Delsarte–Yudin bounds for 40 pure states on ℂP³ with the Coulomb repulsion 1/r

N = 40 pure states of a system with 4 levels act as classical particles. Unit vectors x and y have the distance r = √(1 − |⟨x,y⟩|²). The energy E sums 1/r over all 780 pairs, and E₀ is its minimum.

Bounds are rounded outwards (lower ones down, upper ones up). Gaps come from the printed bounds.

With t = |⟨x,y⟩|², a pair has f(t) = 1/(1 − t)^(1/2). The zonal polynomials of ℂP³ are P₁ = (4t − 1)/3, P₂ = (15t² − 10t + 1)/6, P₃ = (56t³ − 63t² + 18t − 1)/10, P₄ = (210t⁴ − 336t³ + 168t² − 28t + 1)/15, … By the addition theorem, each structure factor S_k = 1 + (1/20) Σ_pairs P_k(t) is a sum of squares. For h = Σ c_k P_k,
E = 800 c₀ − 20 h(1) + Σ_pairs (f − h) + 20 Σ_(k≥1) c_k S_k,
so E₀ ≥ 800 c₀ − 20 h(1) if h ≤ f and c₁, c₂, … ≥ 0.

Where should h touch f? The uniform moments are ⟨t^j⟩ = 1/4, 1/10, 1/20, … If S₁ to S_m vanished, a particle's 39 partners would have Σ t^j = 40⟨t^j⟩ − 1 = 9, 3, 1, … up to j = m. Rule m, the Gauss or Radau quadrature for these sums, puts w partners at each root t of a polynomial. As f's derivatives are nonnegative, its Hermite interpolant there is an h ≤ f. Each has c_k ≥ 0, and proves E₀ ≥ 20 Σ w f. The last column is the rule's own 1 + Σ w P_(m+1)(t), which no real configuration can make negative. All entries are calculated from the unrounded t and w.
m | polynomial | t (w) | f(t) | lower bound | S_(m+1)
1 | 13t − 3 | 3/13 (39) | 1.140 | 889.3 | −2.3
2 | t(3t − 1) | 0 (12), 1/3 (27) | 1.000, 1.225 | 901.3622305 | 0
The rule for m = 3 is the same. Rule 2 has S₄ = 2.7, S₅ = 0, S₆ = 1.2, S₇ = 0.98, S₈ = 1.2, and nothing negative up to k = 14, so by duality those degrees add nothing.

The best of 1000 numerical descents has, numerically, the same distances around every particle. Its pairs lie at t = 0 (×240), 1/3 (×540), where f = 1.000, 1.225. Its verified energy gives 901.3622305 ≤ E₀ ≤ 901.3622306. Random positions average 936.00, so the correlation energy (the amount that the upper bound saves) is 34.64. Relative to the correlation energy, the gap is 35% at degree 1 and under 10⁻⁵% at 2.

This configuration is thus optimal to the accuracy shown. Numerically it has S₁ = 0, S₂ = 0, S₃ = 0, S₄ = 2.67.